Is there a gap in a qutrit chain with the moves 01 ↔ 10, 02 ↔ 20 and 12 ↔ 21?

Each site of an infinite chain has the states |0⟩, |1⟩, |2⟩, and H = Σhᵢ, where hᵢ acts on 2 consecutive sites as 3P₁ + P₂ + 3P₃ + P₄, with orthogonal projectors on
P₁: |01⟩ − |10⟩
P₂: 3|02⟩ − |20⟩
P₃: |12⟩ − 2|21⟩
P₄: |11⟩
Bound Δ, the infimum of the positive spectrum over all finite defects and domain walls between zero-energy states.

Lower bounds on the levels εₘ are rounded down.

The moves conserve the counts N(1) and N(2). Up to period 3, the repeating patterns on which no term acts are 0 and 2.

On 3 sites, h₁+h₂ splits the strings on which it acts into connected classes:
001 010 100: [[3,−3,0], [−3,6,−3], [0,−3,3]]/2, eigenvalues 0, 3/2, 9/2
002 020 200 (and 1 more with this spectrum): [[9,−3,0], [−3,10,−3], [0,−3,1]]/10, eigenvalues 0, 7/10, 13/10
011 101 110: [[5,−3,0], [−3,6,−3], [0,−3,5]]/2, characteristic polynomial (2x − 5)(2x² − 11x + 6), eigenvalues (11 − √73)/4, 5/2, (11 + √73)/4
012 021 102 120 201 210: [[21,−12,−15,0,0,0], [−12,33,0,0,−3,0], [−15,0,24,−3,0,0], [0,0,−3,7,0,−12], [0,−3,0,0,16,−15], [0,0,0,−12,−15,39]]/10, eigenvalues 0, 0.516, 1.15, 2.95, 4.44, …
111: 2
112 121 211: [[8,−6,0], [−6,15,−6], [0,−6,17]]/5, characteristic polynomial 25x³ − 200x² + 439x − 228, eigenvalues 0.754, 2.61, 4.64
122 212 221: [[3,−6,0], [−6,15,−6], [0,−6,12]]/5, eigenvalues 0, 9/5, 21/5

Lower bounds. Let εₘ be the least nonzero level of m consecutive terms with open ends. Terms more than 1 apart commute, so their products are ≥ 0, and ‖h‖ ≤ 3. Squaring the block and adding its translates, as Knabe did, then gives Δ ≥ (mεₘ − 3)/(m − 1), which no length below makes positive. A semidefinite program also looks for a γ for which H² − γH splits into positive m-term pieces and positive distant products, so Δ ≥ γ.
m | largest matrix | εₘ ≥ | in the class of | unknowns in the program | γ | seconds
2 | 6 | 0.5156 | 012 | 4 | fails (≈ −0.088) | 0.02
3 | 12 | 0.3885 | 0012 | 40 | none | 0.06
4 | 30 | 0.3050 | 00011 | 312 | none | 0.2
5 | 90 | 0.2257 | 000112 | – | not run | 0.04
6 | 210 | 0.1651 | 0000112 | – | not run | 0.2

Upper bounds. H maps a finite defect in such patterns only to other shapes and positions of it, and any positive level among these is at least Δ (z is the Bloch phase per step, tried at ±1). A search of hundreds of defects for low levels gave these examples:
- …222 1 222… only hops, in steps of 1. On it 5H = 15 − 6z − 6z⁻¹. At z = 1 this is 3/5.
- …000 2 000… only hops, in steps of 1. On it 10H = 10 − 3z − 3z⁻¹. At z = 1 this is 2/5.
- …000 1 000… only hops, in steps of 1. On it 2H = 6 − 3z − 3z⁻¹. Its rank is 0 at z = 1 but 1 at z = −1. So a band rises continuously from zero, as about 1.5 times the squared change in wave number.

Hence Δ = 0, and no block of any length could give a positive bound.